Lower bounds from spin-reflection positivity for a 12-site piece of the triangular lattice in the attractive Hubbard model

The sites, with one orbital each, lie on a triangular grid:

     1
   2   3   4   5   6
 7   8   9  10  11
          12

The 21 nearest-neighbour bonds are 1–2–3–4–5–6, 7–8–9–10–11, 1–3, 2–7, 2–8, 3–8, 3–9, 4–9, 4–10, 5–10, 5–11, 6–11, 9–12 and 10–12. The Hamiltonian is H = −t Σ hᵢⱼ + Σ εᵢnᵢ + U Σ nᵢ↑nᵢ↓, where hᵢⱼ = Σσ (c†ᵢσ cⱼσ + h.c.) hops along a bond. Here t = 1 and U = −8, so energies are in units of t. The site energy εᵢ is 1 on site 3, and 0 elsewhere.

E(N) is the lowest energy of this finite lattice model with N electrons. We certify E(8) and its even neighbours.

Bounds are rounded outwards (lower ones down, upper ones up), unless marked ≈. Differences and percentages come from the printed numbers.

Every multiplet of 8 electrons has a state with four of each spin. Its amplitudes form a 495×495 matrix W, indexed by the up and down occupations a and b. H acts as L(W) = TW + WT + D∘W, where T is the one-body operator for four spinless fermions, ∘ multiplies entries and D(a, b) = −8a·b. So D is minus a Gram matrix.

Replacing a Hermitian W by |W| can't raise that term and changes no other, so some lowest state has W₀ ⪰ 0 (Lieb). If W ≻ 0 and L(W) ⪰ eW, then E(8) tr(W₀W) = tr(W₀L(W)) ≥ e tr(W₀W). This matrix form of Barta's bound needs only 495×495 factorizations for 245,025 amplitudes. The one-electron levels are −3.7917, −2.7666, −1.5678, −0.6338, −0.2501, 0.1785, 0.7567, 1.2878, 1.4528, 1.7700, 2.0317 and 2.5324. W = 1 has L(W) = 2T − 32, so the lowest four give e ≈ 2×(−8.7599) − 32 = −49.5198. The best determinant found gives −35.75779 and a converged Lanczos vector −37.55838. Errors below are measured from the latter, as shares of the correlation energy between the two, 1.80059.

The matrix exp(−βT) is a number-projected BCS state, and multiplying its entries by exp(−gD), a Gutzwiller factor, keeps it positive. With tr W² = 1 and δ = 10⁻⁷ added to the diagonal, the largest e and the Rayleigh quotient bracket E(8) (a dash is below −100):

β | g = 0 | g = 0.05 | g = 0.1 | g = 0.2 | g = 0.3
0.1 | [−43.7, −34.7] | [−45.3, −33.8] | [−46.5, −33.1] | [−49, −32.2] | [−49, −31.7]
0.2 | [−39.8, −36.4] | [−42.0, −35.6] | [−43.9, −34.6] | [−46.7, −33.0] | [−49, −32.2]
0.3 | [−52, −36.70] | [−39.6, −36.62] | [−41.9, −35.7] | [−45.4, −33.7] | [−47.5, −32.6]
0.5 | [–, −35.2] | [−45.6, −36.99] | [−39.1, −36.95] | [−43.4, −34.9] | [−46.3, −33.2]
1 | [–, −31.7] | [−68, −35.4] | [−43.7, −37.10] | [−41.4, −36.1] | [−44.8, −34.1]
2 | [–, −29.6] | [−83, −33.8] | [−55, −36.2] | [−50, −36.3] | [−48, −34.3]

The best lower bound here, at β = 0.5 and g = 0.1, errs by 86%, and the best upper bound, at β = 1 and g = 0.1, by 25%. Lanczos vectors grown from W = 1 needn't be positive, so δ is tuned for their lower bounds.

steps | least eigenvalue of W | δ | E(8) ≥ | error | E(8) ≤ | error
4 | −0.005 | 0.03 | −39.85 | 127% | −36.880 | 38%
8 | −0.007 | 0.03 | −41.74 | 232% | −37.440 | 6.6%
12 | −0.003 | 0.03 | −41.60 | 224% | −37.528 | 1.7%
16 | −7×10⁻⁴ | 0.01 | −41.27 | 206% | −37.545 | 0.74%
24 | −2×10⁻⁴ | 0.003 | −39.57 | 112% | −37.5545 | 0.22%
32 | −3×10⁻⁴ | 0.001 | −39.73 | 121% | −37.55785 | 0.029%
48 | 4×10⁻⁵ | 3×10⁻⁵ | −37.618 | 3.3% | −37.55837 | 0.00056%

After 140 Lanczos steps, W's eigenvalues begin 0.486, 0.264, 0.246, 0.227 and 0.218. With δ = 10⁻⁹ it proves −37.55839 ≤ E(8) ≤ −37.55838, in 3.6 s. Other sectors go the same way.

N | size of W | free electrons | E(N) ≥ | E(N) ≤ | E(N) − E(N − 2)
2 | 12 | −7.5834 | −10.5152 | −10.5151 | –
4 | 66 | −13.1166 | −20.2620 | −20.2619 | [−9.7469, −9.7467]
6 | 220 | −16.2522 | −29.2643 | −29.2642 | [−9.0024, −9.0022]
8 | 495 | −17.5198 | −37.5584 | −37.5583 | [−8.2942, −8.2940]
10 | 792 | −18.0200 | −45.7119 | −45.7118 | [−8.1536, −8.1534]
12 | 924 | −17.6630 | −53.4724 | −53.4723 | [−7.7606, −7.7604]

So at N = 8 the next pair costs 0.1404 to 0.1408 more than the last, against 0.7674 for free electrons.